Anticommuting sets for nine Pauli strings on four qubits

Each site has a spin ½ with Pauli matrices X, Y, Z, and a string is a product of these. Enclose the lowest eigenvalue E₀ of
  (a) H = −X₂ − 4Z₄ + X₁Y₃ + 3X₂X₄ + Y₃Z₄ + 4Z₁Z₂X₃ + Z₁X₂Z₄ + 4Z₁X₃X₄ + 3Y₂Z₃X₄
  (b) H = −X₂ − Z₄ + X₁Y₃ − X₂X₄ + Y₃Z₄ − Z₁Z₂X₃ + Z₁X₂Z₄ − Z₁X₃X₄ + Y₂Z₃X₄

Bounds are rounded outwards (lower ones down, upper ones up). Percentages come from the rounded numbers as printed.

(a) Giving each term its own lowest eigenvalue, E₀ ≥ −22. These terms anticommute:
  X₂ with Z₁Z₂X₃, Y₂Z₃X₄
  Z₄ with X₂X₄, Z₁X₃X₄, Y₂Z₃X₄
  X₁Y₃ with Z₁X₂Z₄, Y₂Z₃X₄
  X₂X₄ with Y₃Z₄, Z₁Z₂X₃, Z₁X₂Z₄, Y₂Z₃X₄
  Y₃Z₄ with Z₁Z₂X₃
  Z₁Z₂X₃ with Z₁X₂Z₄
  Z₁X₂Z₄ with Z₁X₃X₄
  Z₁X₃X₄ with Y₂Z₃X₄
A sum Σ aP of mutually anticommuting strings squares to Σ a², so it is at least −√(Σ a²). Splitting the terms into such groups,
  4Z₁Z₂X₃ + 3X₂X₄ + Y₃Z₄ ≥ −√(16 + 9 + 1) = −√26
  X₁Y₃ + Z₁X₂Z₄ ≥ −√(1 + 1) = −√2
  4Z₁X₃X₄ + 3Y₂Z₃X₄ − 4Z₄ ≥ −√(16 + 9 + 16) = −√41
  −X₂ ≥ −1
and E₀ ≥ −1 − √2 − √26 − √41 ≥ −13.9164.

Putting a = ⟨P⟩ gives Σ⟨P⟩² ≤ 1 on any such set. These inequalities can be added with weights, even where the sets overlap. The weighted sets
  1 × {X₂, Z₁Z₂X₃}
  1 × {X₁Y₃, Y₂Z₃X₄}
  5 × {Z₄, Z₁X₃X₄, Y₂Z₃X₄}
  2 × {X₂X₄, Z₁Z₂X₃, Z₁X₂Z₄}
  2 × {X₂X₄, Y₃Z₄, Z₁Z₂X₃}
add up to ⟨X₂⟩² + 5⟨Z₄⟩² + ⟨X₁Y₃⟩² + 4⟨X₂X₄⟩² + 2⟨Y₃Z₄⟩² + 5⟨Z₁Z₂X₃⟩² + 2⟨Z₁X₂Z₄⟩² + 5⟨Z₁X₃X₄⟩² + 6⟨Y₂Z₃X₄⟩² ≤ 11. By Cauchy–Schwarz, with each squared coupling divided by its coefficient in that sum,
  ⟨H⟩² ≤ 11·(1 + 16/5 + 1 + 9/4 + 1/2 + 16/5 + 1/2 + 16/5 + 9/6) = 3597/20,
so E₀ ≥ −13.4109.

For an upper bound, take these blocks side by side (unnormalized, with Z = 1 on ↑):
  (1 + i)|↑↑↑⟩ + (−1 + i)|↑↑↓⟩ + 4i|↑↓↑⟩ + 4i|↑↓↓⟩ + (−2 + 2i)|↓↑↑⟩ + (2 + 2i)|↓↑↓⟩ + (−6 + i)|↓↓↑⟩ + 6|↓↓↓⟩ on sites 1, 2 and 3, with ⟨X₂⟩ = 68/125, ⟨Y₃⟩ = −24/125, ⟨X₁Y₃⟩ = −96/125, ⟨Z₁X₂⟩ = −36/125, ⟨Z₁X₃⟩ = 104/125, ⟨Y₂Z₃⟩ = 12/25, ⟨Z₁Z₂X₃⟩ = −104/125
  2|↑⟩ − |↓⟩ on site 4, with ⟨X₄⟩ = −4/5, ⟨Z₄⟩ = 3/5
A term's mean is the product of its parts' means in the blocks. This gives ⟨H⟩ = −68/125 − 4·(3/5) − 96/125 + 3·(68/125)·(−4/5) + (−24/125)·(3/5) + 4·(−104/125) + (−36/125)·(3/5) + 4·(104/125)·(−4/5) + 3·(12/25)·(−4/5) = −12.448.

Hence −13.4109 ≤ E₀ ≤ −12.448, a gap of 7.7% of the trial energy's depth below the spectrum's mean (at 0). Numerically (uncertified) E₀ ≈ −12.7646, so the lower bound has 67% of the slack. In the numerical ground state the sets have Σ⟨P⟩² ≈ 0.94, 0.88, 0.97, 0.88, 0.91. Equality in the bound would need, among other things, ⟨Z₄⟩ ≈ 0.66, ⟨X₂X₄⟩ ≈ −0.62 and ⟨X₂⟩ ≈ 0.82, where that state has 0.56, −0.51 and 0.61.

(b) Term by term, E₀ ≥ −9. Grouping the terms,
  −Z₁Z₂X₃ − X₂X₄ + Y₃Z₄ ≥ −√(1 + 1 + 1) = −√3
  X₁Y₃ + Z₁X₂Z₄ ≥ −√(1 + 1) = −√2
  −Z₁X₃X₄ + Y₂Z₃X₄ − Z₄ ≥ −√(1 + 1 + 1) = −√3
  −X₂ ≥ −1
and E₀ ≥ −1 − √2 − 2√3 ≥ −5.8784.

The weighted sets
  2 × {X₂, Z₁Z₂X₃}
  3 × {X₂, Y₂Z₃X₄}
  7 × {Z₄, Z₁X₃X₄, Y₂Z₃X₄}
  6 × {X₁Y₃, Z₁X₂Z₄}
  1 × {X₂X₄, Z₁Z₂X₃, Z₁X₂Z₄}
  7 × {X₂X₄, Y₃Z₄, Z₁Z₂X₃}
add up to 5⟨X₂⟩² + 7⟨Z₄⟩² + 6⟨X₁Y₃⟩² + 8⟨X₂X₄⟩² + 7⟨Y₃Z₄⟩² + 10⟨Z₁Z₂X₃⟩² + 7⟨Z₁X₂Z₄⟩² + 7⟨Z₁X₃X₄⟩² + 10⟨Y₂Z₃X₄⟩² ≤ 26. By Cauchy–Schwarz,
  ⟨H⟩² ≤ 26·(1/5 + 1/7 + 1/6 + 1/8 + 1/7 + 1/10 + 1/7 + 1/7 + 1/10) = 13793/420,
so E₀ ≥ −5.7307.

For an upper bound, start from the state with X₁ = X₂ = Z₄ = 1, Y₃ = −1. With c = cos θ and s = sin θ, U = exp(iθG/2) has U†PU = cP + i·sPG if P anticommutes with G. Apply U in turn for
  G = Z₁X₃Y₄, c₁ = 21/29, s₁ = −20/29
  G = Y₁X₂Y₃Z₄, c₂ = 15/17, s₂ = 8/17
  G = X₂Y₃Y₄, c₃ = 12/13, s₃ = 5/13
  G = Z₁Y₂X₃, c₄ = 12/13, s₄ = 5/13
Only products of the fixed strings have nonzero means in the starting state, so ⟨X₂⟩ = c₄ = 12/13, ⟨Z₄⟩ = c₁c₃ = 252/377, ⟨X₁Y₃⟩ = −c₂ = −15/17, ⟨X₂X₄⟩ = s₃c₄ = 60/169, ⟨Y₃Z₄⟩ = −c₃c₄ = −144/169, ⟨Z₁Z₂X₃⟩ = s₄ = 5/13, ⟨Z₁X₂Z₄⟩ = −s₂c₃c₄ = −1152/2873, ⟨Z₁X₃X₄⟩ = −s₁c₂ = 300/493, ⟨Y₂Z₃X₄⟩ = −s₂s₃s₄ = −200/2873. This gives ⟨H⟩ = −12/13 − 252/377 − 15/17 − 60/169 − 144/169 − 5/13 − 1152/2873 − 300/493 − 200/2873 ≤ −5.1446.

Hence −5.7307 ≤ E₀ ≤ −5.1446, a gap of 11% of the trial energy's depth below the spectrum's mean (at 0). Numerically E₀ ≈ −5.3561, so the lower bound has 64% of the slack. In the ground state the sets have Σ⟨P⟩² ≈ 0.91, 0.87, 0.90, 0.87, 0.59, 0.95. Equality in the bound would need, among other things, ⟨Z₁X₂Z₄⟩ ≈ −0.65, ⟨Y₂Z₃X₄⟩ ≈ −0.45 and ⟨X₂X₄⟩ ≈ 0.57, where that state has −0.50, −0.33 and 0.45.